Ground-state energy of soft matter in 5 dimensions with the contact repulsion max(0, 1 − r/2.1)³

Identical classical particles lie in 5 dimensions at mean density 1, with the pair energy v(r) = max(0, 1 − r/2.1)³. They may coincide. Bound e₀, the infimum of the energy per particle e over all periodic configurations, with any cell and any number of particles in it.

Bounds are rounded outwards (lower ones down, upper ones up). Unless stated otherwise, gaps come from the printed bounds, and shares of the gap are rounded so that they add up.

Poisson summation gives, for any smooth and rapidly falling radial h,
e = [ĥ(0) − h(0)]/2 + ½ Σ n (v − h)(r) + ½ Σ m ĥ(k),
where n is the mean number of partners at distance r, m ≥ 0 is the Bragg intensity at |k| > 0 (1 for each reciprocal vector of a lattice), and transforms use exp(−2πik·x). The first term is Cohn and Kumar's bound if h ≤ v and ĥ ≥ 0. Numerically v̂(0) = 3.839, and v̂ stays above −10⁻⁵ up to k = 4.

The best trial crystal from a wider scan, and four of its rivals, with each pair on a site costing v(0) = 1. Both v and e use the unrounded r, and e covers all shells, with the tail bounded.
crystal | per site | first three r (n) on other sites | v(r) | e, at most
A₅⁺³ | 1 | 1.202 (30), 1.473 (30), 1.901 (132) | 0.0781, 0.0267, 0.000847 | 1.6268
A₅⁺² | 1 | 1.176 (20), 1.358 (30), 1.796 (60) | 0.0852, 0.0441, 0.00302 | 1.6320
D₅⁺ | 1 | 1.118 (16), 1.414 (40), 1.803 (80) | 0.102, 0.0348, 0.00284 | 1.6328
A₅ | 2 | 1.358 (60), 1.921 (180), 2.352 (280) | 0.0441, 0.000624, 0 | 1.880
A₅* | 2 | 1.254 (24), 1.587 (60), 1.683 (40) | 0.0653, 0.0146, 0.00783 | 1.891

A certificate of degree 3. With x = 0.5πr² and y = πk²/0.5, the transform takes x, x², x³ times e⁻ˣ to 2.5 − y, 8.75 − 7y + y², 39.375 − 47.25y + 13.5y² − y³ times 0.5^(−5/2) e⁻ʸ. So
h = (0.511 + 0.0959x + 0.025x² − 0.00894x³) e⁻ˣ has
ĥ = 0.5^(−5/2) (0.6174875 + 0.151515y − 0.09569y² + 0.00894y³) e⁻ʸ.
Interval arithmetic proves h ≤ v and ĥ ≥ 0. It's nearly tight at r = 1.08 (v = 0.1146, h = 0.1145), r = 1.84 (v = 0.001898, h = 0.001880) and k = 1 (ĥ = 9.9×10⁻⁵). With ĥ(0) = 3.4930 it gives e₀ ≥ 1.49.

Higher degrees, verified in the same way, with the best of five widths. Gaps are relative to the correlation energy, 0.2927, by which the upper bound undercuts the 1.9195 of uncorrelated particles. The shells (uncertified) are the first with a weight over 0.001 in the relaxed optimum, the cheapest n, m ≥ 0 that obey Poisson's formula to that degree. No configuration need have them.
degree | x/πr² | r (n) | k (m) | lower bound | gap | seconds (for that width)
3 | 0.5 | 1.076 (21.1), 1.839 (279) | 1.005 (15.3) | 1.494 | 45% | 0.04
7 | 1 | 1.205 (37.2), 1.869 (222) | 0.942 (3.25), 1.357 (62) | 1.5849 | 14% | 0.05
15 | 1 | 1.183 (31.8), 1.564 (21.9), 1.884 (185) | 0.936 (3.31), 1.347 (57.1) | 1.6034 | 8.0% | 0.1
27 | 1 | 1.182 (31.6), 1.564 (22.4), 1.883 (183) | 0.936 (3.32), 1.347 (57) | 1.6041 | 7.8% | 0.1
41 | 1.5 | 1.182 (31.5), 1.564 (22.5), 1.883 (183) | 0.936 (3.33), 1.348 (57) | 1.6041 | 7.8% | 0.3
So 1.6041 ≤ e₀ ≤ 1.6268.

The gap, from unrounded values, shell by shell in the best trial state:
shell | n or m | share of gap
r = 1.202 | 30 | 0.3%
r = 1.473 | 30 | 1.0%
r = 1.901 | 132 | 0.2%
k = 1.176 | 20 | 64.9%
k = 1.358 | 30 | 0.3%
k = 1.796 | 60 | 13.4%
Farther shells supply 19.9%.

The last h also proves e₀ ≥ 1.8705ρ − 0.2664 at every density ρ.